The promethium atom with a weaker or stronger exclusion principle

The promethium atom has 61 electrons and a fixed nucleus, with H = Σᵢ(−½∇ᵢ² − 61/rᵢ) + W (continuum, nonrelativistic, atomic units), where W sums 1/rᵢⱼ over 1830 pairs. Suppose that the electrons were fermions with g spin states: g = 2 is the real case, and g = 61 has the same lowest energy as bosons. Bound the lowest energy E(g) for g = 1, 2, 4, 5, 6 and 61.

Bounds on energies and on their ratios are rounded outwards (lower ones down, upper ones up). Gaps and percentages come from the printed numbers.

Without W, shell n holds gn² particles at −1860.5/n²:

g | shell populations | Σ 1/(2n²) | E(g) ≥
1 | 1, 4, 9, 16, 25, 6 | 31/12 | −9613
2 | 2, 8, 18, 32, 1 | 201/50 | −14959
4 | 4, 16, 36, 5 | 197/32 | −22908
5 | 5, 20, 36 | 7 | −26047
6 | 6, 24, 31 | 139/18 | −28735
61 | 61 | 61/2 | −113491

Smearing the 61 electrons to Gaussians of width s lowers their repulsion, and their difference from a screening charge (charges q shaped like exp(−r²/a²)) has a positive Coulomb energy. Dropping that square gives Onsager's inequality W ≥ Σᵢu(rᵢ) − D, with u(r) = maxₛ[Σq erf(r/√(a² + s²))/r − 1/(√(2π)s)] and D = ΣΣqq′/√(π(a² + a′²)). That leaves independent electrons, whose lowest levels we add up. This holds for every g, with g(2l + 1) places in each level of −½∇² − 61/r + u.

For g = 1, (q, a) = (3.7, 0.056), (13.4, 0.2), (23, 0.59), (19.5, 1.7) gives D ≤ 2393.61 and, per electron, the lower bounds 1s −1680.72, 2s −312.87, 2p³ −306.79, 3s −88.33, 3p³ −84.85, 3d⁵ −77.95, 4s −26.89, 4p³ −25.06, 4d⁵ −21.51, 4f⁷ −16.42, 5s −7.56, 5p³ −6.69, 5d⁵ −5.05, 5f⁷ −2.82, 6s −1.78, 6p³ −1.44, 6d⁵ −0.85, 7s −0.48, 7p³ −0.40, 5g² −0.37, so E(1) ≥ −4056.54 − 2393.61 ≥ −6451. Hartree–Fock for 1s 2s 2p³ 3s 3p³ 3d⁵ 4s 4p³ 4d⁵ 4f⁷ 5s 5p³ 5d⁵ 5f⁷ 5g² 6s 6p³ 6d⁵ 7s 7p³ gives E(1) ≤ −6351.

For g = 2, (q, a) = (4.1, 0.037), (15.5, 0.14), (24.4, 0.44), (16.5, 1.2) gives D ≤ 3829.15 (the unrounded sum of self-energies near 181, 685, 540, 90.5 and cross terms near 495, 256, 63.6, 924, 239, 355) and, per electron, the lower bounds 1s² −1582.93, 2s² −251.44, 2p⁶ −239.67, 3s² −55.03, 3p⁶ −49.63, 3d¹⁰ −39.34, 4s² −10.61, 4p⁶ −8.50, 4d¹⁰ −4.71, 5s² −1.33, 5p⁶ −0.79, 6s² −0.26, 6p⁵ −0.18, so E(2) ≥ −6036.14 − 3829.15 ≥ −9866. Hartree–Fock for [Xe] 4f⁵ 6s² gives E(2) ≤ −9655.

For g = 4, (q, a) = (3.4, 0.021), (13.3, 0.077), (31.3, 0.27), (12.4, 0.75) gives D ≤ 6280.85 and, per electron, the lower bounds 1s⁴ −1439.15, 2s⁴ −175.48, 2p¹² −155.79, 3s⁴ −20.30, 3p¹² −13.90, 3d²⁰ −2.83, 4s⁴ −1.31, 4p −0.51, so E(4) ≥ −8638.35 − 6280.85 ≥ −14920. Hartree–Fock for 1s⁴ 2s⁴ 2p¹² 3s⁴ 3p¹² 3d²⁰ 4s⁴ 4p gives E(4) ≤ −14514.

For g = 5, (q, a) = (4, 0.02), (17.1, 0.079), (27.8, 0.29), (11.5, 0.74) gives D ≤ 6915.83 and, per electron, the lower bounds 1s⁵ −1391.96, 2s⁵ −158.59, 2p¹⁵ −135.85, 3s⁵ −17.63, 3p¹⁵ −11.21, 3d¹⁶ −1.10, so E(5) ≥ −10064.40 − 6915.83 ≥ −16981. Hartree–Fock for 1s⁵ 2s⁵ 2p¹⁵ 3s⁵ 3p¹⁵ 3d¹¹ 4s⁵ gives E(5) ≤ −16504.

For g = 6, (q, a) = (4.7, 0.019), (20.8, 0.082), (24.4, 0.3), (10.6, 0.88) gives D ≤ 7652.97 and, per electron, the lower bounds 1s⁶ −1342.85, 2s⁶ −141.05, 2p¹⁸ −115.75, 3s⁶ −15.82, 3p¹⁸ −9.56, 4s⁶ −1.15, 3d −0.67, so E(6) ≥ −11261.47 − 7652.97 ≥ −18915. Hartree–Fock for 1s⁶ 2s⁶ 2p¹⁸ 3s⁶ 3p¹⁸ 4s⁶ 4p gives E(6) ≤ −18362.

For g = 61, (q, a) = (3.2, 0.0088), (18.7, 0.019), (28.1, 0.036), (11, 0.071) gives D ≤ 45859.95 (the unrounded sum of self-energies near 464, 7342, 8750, 680 and cross terms near 3225, 2738, 555, 14566, 3158, 4381) and, per electron, the lower bounds 1s⁶¹ −224.72, so E(61) ≥ −13707.92 − 45859.95 ≥ −59568. Hartree–Fock for 1s⁶¹ gives E(61) ≤ −56114. By hand, 61 copies of exp(−ζr) with ζ = 61 − 5 × 60/16 = 42.25 give −61ζ²/2 ≤ −54444.

Each gap, split by evaluating the steps in the determinant, against its exchange and self-interaction energy X (uncertified):

g | gap | gap/upper bound's size | smearing loss | dropped square | the rest | X | gap/X
1 | 100 | 1.6% | 36 | 62 | 2 | 173 | 0.58
2 | 211 | 2.2% | 91 | 118 | 2 | 218 | 0.97
4 | 406 | 2.8% | 178 | 223 | 5 | 280 | 1.5
5 | 477 | 2.9% | 210 | 262 | 5 | 297 | 1.6
6 | 553 | 3.0% | 242 | 305 | 6 | 316 | 1.8
61 | 3454 | 6.2% | 1320 | 2100 | 34 | 743 | 4.6

Thomas–Fermi theory would make E proportional to g^(2/3), which ratios of the bounds can test.

g | (g/2)^(2/3) | E(g)/E(2), certified | that scaling is
1 | 0.630 | 0.643 to 0.669 | too small
4 | 1.587 | 1.471 to 1.546 | too large
5 | 1.842 | 1.672 to 1.759 | too large
6 | 2.080 | 1.861 to 1.960 | too large
61 | 9.762 | 5.687 to 6.170 | too large

So the exclusion principle costs the promethium atom between 46248 and 49913 hartree.